The saturation field of the spin-½ Heisenberg two-leg ladder with ring exchange

Each cell n ∈ ℤ has spins aₙ and bₙ of length ½ (ħ = 1), and

H = H₀ − h Sᶻ_total, with H₀ = Σₙ [aₙ·aₙ₊₁ + bₙ·bₙ₊₁ + 1.5 aₙ·bₙ − 0.2 R(aₙ, bₙ, bₙ₊₁, aₙ₊₁)],

where R is the cyclic permutation of four spins plus its inverse. Bracket h_sat, the least h at which the polarized state is a ground state.

Bounds and percentage ranges are rounded outwards (lower ends down, upper ends up). Excesses come from the printed numbers.

The polarized state has ⟨H₀⟩ = 2 × 1/4 + 1.5 × 1/4 − 0.2 × 2 = 0.475 per cell. A magnon (one spin lowered by a step) of momentum k costs an eigenvalue of h + T, where the Hermitian matrix T has

T_aa = −0.95 + 0.6 cos k, T_bb = −0.95 + 0.6 cos k, T_ab = 0.35.

With u = cos k, det(h + T) = (h + 0.6u − 0.6)(h + 0.6u − 1.3). This is h(h − 0.7) at k = 0 and (h − 1.9)(h − 1.2) at k = π. Over all k, the largest root in h occurs at k = π. Below it a magnon lowers the energy, so h_sat ≥ h₁ = 1.9, where det(h + T) = 0.36(u + 1)(u + 13/6).

N magnons that change H₀ by E prove h_sat ≥ −E/N. On Bloch sums of the magnon pairs a₁b₁, a₁a₂, a₁b₂ and b₁a₂ with momentum 0, H₀ changes by [[−1.2, −0.4, 1, 1], [−0.4, −1.3, 0.55, 0.55], [1, 0.55, −2.3, −0.4], [1, 0.55, −0.4, −2.3]], with lowest level at most −3.8496, so h_sat ≥ 1.9248, above h₁. Each row below limits the span from the first magnon to the last, in sites ordered a₁, b₁, a₂, …, which cramps the larger N.

N | greatest span | states | momentum | mean span | h_sat ≥ | above h₁?
2 | 48 | 96 | 0 | 2.2 | 2.1430 | yes
3 | 24 | 552 | π | 5.7 | 2.1206 | yes
4 | 16 | 1120 | 0 | 8.4 | 2.1489 | yes
5 | 12 | 990 | π | 9.1 | 2.1191 | yes
6 | 12 | 1584 | 0 | 10.2 | 2.0801 | yes

The four magnons favour b₁a₂b₃a₄ (3.2%), a₁b₂a₃b₄ (3.2%) and b₁a₂b₄a₅ (2.2%), with the rest spread over other configurations. A matrix-product state of bond dimension 16 has ⟨H₀⟩ ≤ −1.13684 and ⟨Sᶻ⟩ ≥ 0.26368 per cell, which gives h_sat ≥ (0.475 + 1.13684)/(1 − 0.26368) ≥ 2.1890.

From above, H is the sum of the translates of

K = a₁·a₂ + b₁·b₂ + (3/4) (a₁·b₁ + a₂·b₂) − (1/5) R(a₁, b₁, b₂, a₂) − h[(1/2) (aᶻ₁ + aᶻ₂ + bᶻ₁ + bᶻ₂)],

whose polarized state lies below all its states with 1, 2, 3 and 4 magnons beyond h ≈ 1.900, 2.6433, 0.633 and 0.000, so h_sat ≤ 2.644. Longer runs of sites, and added terms that cancel between translates, give these upper bounds:

best cluster tried of each length | equal shares | best terms added | excess over 2.1890 | time
a₁…b₂ | 2.644 | 2.644 | 21% | 0.04 s
a₁…a₃ | 2.938 | 2.385 | 9.0% | 0.06 s
a₁…b₃ | 2.498 | 2.291 | 4.7% | 0.08 s
a₁…a₄ | 2.623 | 2.228 | 1.8% | 0.1 s
a₁…b₄ | 2.410 | 2.211 | 1.0% | 0.4 s
a₁…a₅ | 2.498 | 2.208 | 0.87% | 3 s

So 2.1890 ≤ h_sat ≤ 2.208, which exceeds h₁ by 15.2 to 16.3%. The lower bound comes from the matrix-product state, and the upper from the row a₁…a₅, by separate certificates that are not printed.

With coupling g on R(aₙ, bₙ, bₙ₊₁, aₙ₊₁), and 2, 3 and 4 magnons kept within spans of only 32, 16 and 10 sites, which can understate or hide their binding:

g | h₁ | reached at | from 2 to 4 magnons | best upper bound on a₁…b₄
−0.1 | 2.7 | k = π | not needed | 2.7001
−0.3 | 1.1 | k = π | 1.8883 (N = 4) | 2.1140
−0.4 | 0.4 | k = π | 1.6999 (N = 4) | 2.0561